Bounds on the pair-binding energy of a wheel with 8 spokes in the attractive Hubbard model

The nine sites have one orbital each, and the 16 bonds are 1–2–…–9, 1–8, 1–9, 2–9, 3–9, 4–9, 5–9, 6–9 and 7–9. The Hamiltonian is H = −Σ tᵢⱼhᵢⱼ + U Σ nᵢ↑nᵢ↓, where hᵢⱼ = Σσ (c†ᵢσ cⱼσ + h.c.) hops along a bond. The hopping tᵢⱼ is 0.5 on 1–2, 1–8, 2–3, 3–4, 4–5, 5–6, 6–7 and 7–8, and 1 on the other bonds, with U = −2.

E(N) is the lowest energy of this finite lattice model with N electrons and any spin. We bound Δ = E(8) + E(6) − 2E(7).

Bounds are rounded outwards (lower ones down, upper ones up). Differences and percentages come from the printed numbers.

The one-electron levels are −3.3723, −0.7071 (twice), 0 (twice), 0.7071 (twice), 1 and 2.3723, so seven free electrons leave an open shell, with one in the two orbitals at 0.

energy | N = 6 | N = 7 | N = 8 | second difference
free electrons | −9.5730 | −9.5730 | −9.5730 | 0.0000
least interaction energy | −6 | −6 | −8 | −2
best determinant found (upper bounds) | −11.673 | −12.429 | −13.872 | −0.687
Lanczos vector (upper bounds) | −12.347 | −12.968 | −14.363 | −0.774

The Lanczos vectors have spins 0, 1/2 and 0. To prove Δ < 0, a lower bound on E(7) must exceed the mean of its neighbours' upper bounds, −13.355. For each N we minimize ⟨H⟩ over moments for which ⟨A†B⟩ is a positive semidefinite matrix and ⟨A†(Σnᵢ − N)⟩ = 0, averaging over the 16 permutations of the sites that preserve H, and verify the dual solution in interval arithmetic. For N = 7 every multiplet has a member with total Sᶻ = ½, so that is fixed too. At odd N, operators that lead to an impossible sector are set to annihilate the state. Rung 0 draws A and B from 1, cᵢσ, nᵢ, nᵢ↑nᵢ↓, cᵢ↑cᵢ↓ and the spins Sᵢ, and each later rung adds a family, all together with adjoints, spin-rotated images and i ↔ j.

rung | added | most moments | seconds | E(6) ≥ | E(7) ≥ | E(8) ≥ | Δ ≥ | Δ ≤
0 | – | 59 | 0.1 | −15.573 | −15.573 | −17.573 | −7.210 | 4.436
1 | nᵢ↓cᵢ↑ on the 9 sites | 81 | 0.1 | −12.777 | −13.634 | −14.932 | −1.773 | 0.558
2 | c†ⱼ↓cᵢ↑cᵢ↓ on the 16 bonds | 210 | 0.3 | −12.727 | −13.547 | −14.875 | −1.666 | 0.384
3 | nᵢcⱼ↑ on the 16 bonds | 391 | 0.8 | −12.542 | −13.319 | −14.585 | −1.191 | −0.072
4 | c†ᵢσ cⱼσ′ and cᵢσ cⱼσ′ on the 16 bonds | 538 | 1.2 | −12.503 | −13.270 | −14.547 | −1.114 | −0.170
5 | c†ₖ↓cᵢ↑cᵢ↓ on the 20 pairs i, k two bonds apart | 863 | 4.5 | −12.449 | −13.208 | −14.495 | −1.008 | −0.294
6 | nᵢcₖ↑ on the 20 pairs i, k two bonds apart | 1035 | 10 | −12.407 | −13.129 | −14.447 | −0.918 | −0.452
7 | Sᶻᵢcⱼ↑ + S⁻ᵢcⱼ↓ on the 16 bonds | 1455 | 24 | −12.395 | −13.111 | −14.435 | −0.894 | −0.488

Rung 3 is the first to prove Δ < 0, so no chemical potential makes N = 7 the ground state. Moving one electron between two separate copies that hold 7 each lowers their total energy by 0.488 to 0.894. The last brackets on the three energies are 0.048, 0.143 and 0.072 wide, which makes that on Δ 0.406 wide, or 52% of the trial states' |Δ|.

Rung 7 gives these bounds when it is told less about the sector. With only the mean number fixed, it admits an equal mixture of 6 and 8 electrons, so no list of operators could prove Δ < 0.

rung 7 with | E(6) ≥ | E(7) ≥ | E(8) ≥ | Δ ≥ | Δ ≤
no condition on Sᶻ | −12.395 | −13.448 | −14.435 | −0.894 | 0.186
only ⟨Σnᵢ⟩ = N | −12.395 | −13.448 | −14.435 | −0.894 | 0.186

These are some of the last rung's uncertified moments, with the symmetry-averaged trial states' in brackets.

moment | N = 6 | N = 7 | N = 8
⟨n₁⟩ | 0.644 (0.644) | 0.771 (0.771) | 0.899 (0.900)
⟨n₉⟩ | 0.849 (0.850) | 0.828 (0.828) | 0.804 (0.803)
Σ⟨nᵢ↑nᵢ↓⟩ | 1.831 (1.799) | 2.139 (2.032) | 2.831 (2.811)

Around other electron numbers, rung 7 gives:

N | E(N) ≥ | E(N) ≤ | Δ ≥ | trial Δ | Δ ≤
3 | −8.167 | −8.165 | – | – | –
4 | −9.878 | −9.860 | 0.727 | 0.829 | 0.865
5 | −10.826 | −10.726 | −0.821 | −0.755 | −0.555
6 | −12.395 | −12.347 | 0.757 | 1.000 | 1.096
7 | −13.111 | −12.968 | −0.894 | −0.774 | −0.488
8 | −14.435 | −14.363 | 0.606 | 0.905 | 1.049
9 | −15.009 | −14.853 | −0.909 | −0.782 | −0.470
10 | −16.180 | −16.125 | 0.723 | 1.004 | 1.114
11 | −16.518 | −16.393 | – | – | –